Stability against breakup of charges (−3, −1, +3, +1) of masses (5, 1.5, 1, 1)

Four point charges move in continuous three-dimensional space, with H = Σ pᵢ²/2mᵢ + Σᵢ<ⱼ qᵢqⱼ/rᵢⱼ and ħ = 1. Particles 1 to 4 have charges −3, −1, +3, +1 and masses 5, 1.5, 1, 1. E is the bottom of the spectrum, at zero total momentum. Labels such as 13 name groups of particles. Is there a bound state, and by how much?

All bounds are rounded outwards (lower ones down, upper ones up). Percentages come from the printed numbers and, except the first trial function's, are rounded down.

By the HVZ theorem the continuum starts at the lowest breakup into two fragments. A trial energy proves binding only against lower bounds on those. A fragment with no attraction counts as 0, and a pair with attraction −g/r and ν = 1/mᵢ + 1/mⱼ has −g²/(2ν). Triples are bounded below by a verified local energy (Barta) or by their pairs. Upper bounds come from Gaussians or from their own breakups. Rounded outwards:
13: g = 9, ν = 1.2, energy −33.75
14: g = 3, ν = 1.2, energy −3.75
23: g = 3, ν = 5/3, energy −2.7
24: g = 1, ν = 5/3, energy −0.3
123: [−33.80288, −33.75000], not shown to be below its pair 13
124: [−3.75516, −3.75000], not shown to be below its pair 14
134: [−33.80832, −33.75000], not shown to be below its pair 13
234: [−2.70324, −2.70000], not shown to be below its pair 23

The breakups are:
fragments | their charges | energy
13 + 24 | 0, 0 | −34.05
134 + 2 | +1, −1 | [−33.80832, −33.75000]
123 + 4 | −1, +1 | [−33.80288, −33.75000]
14 + 23 | −2, +2 | −6.45
124 + 3 | −3, +3 | [−3.75516, −3.75000]
234 + 1 | +3, −3 | [−2.70324, −2.70000]
12 + 34 | −4, +4 | 0
The lowest is 13 + 24.

A first trial function is exp(−Σ aᵢⱼrᵢⱼ²), with a₁₃ = 16, a₁₄ = 0.012, a₂₃ = 0.0062, a₂₄ = 0.098 and the rest zero. Its kinetic energy is (3/2)Σaν ≈ (3/2)(16 × 1.2 + 0.012 × 1.2 + 0.0062 × 5/3 + 0.098 × 5/3) ≈ 29.1. Each ⟨1/r⟩ is √(8/(πΩ)), where Ω is the pair's resistance in a network of conductances aᵢⱼ: Ω₁₂ = 59.21, Ω₁₃ = 0.06248, Ω₁₄ = 56.09, Ω₂₃ = 59.23, Ω₂₄ = 9.796, Ω₃₄ = 56.11. The potential energy is 3 × 0.2074 − 9 × 6.384 − 3 × 0.2131 − 3 × 0.2073 − 0.5099 + 3 × 0.2130 ≈ −58.0. The total, about −28.9, is 15% short of −34.05000.

Sums of such Gaussians, with every aᵢⱼ locally optimized as a random search adds terms, under a growing cap on their widths, give in ball arithmetic the upper bounds U. Margins are relative, and rounded down.
Gaussians | U | margin below −34.05000 | seconds
1 | −28.901 | −15.2% | 0.09
3 | −33.800 | −0.735% | 0.3
8 | −34.022 | −0.0823% | 0.9
20 | −34.04846 | −0.00453% | 1.8
60 | −34.04982 | −5.29×10⁻⁴% | 3.5
200 | −34.04992 | −2.35×10⁻⁴% | 14

The best U stays 8.0×10⁻⁵ above the fragments' upper bound, with ⟨r₃₄⟩ = 97 in the last trial state. So no binding is found, though these bounds don't exclude it. A separate splitting of H into triples gives E ≥ −34.14, so the binding energy is at most 0.0900.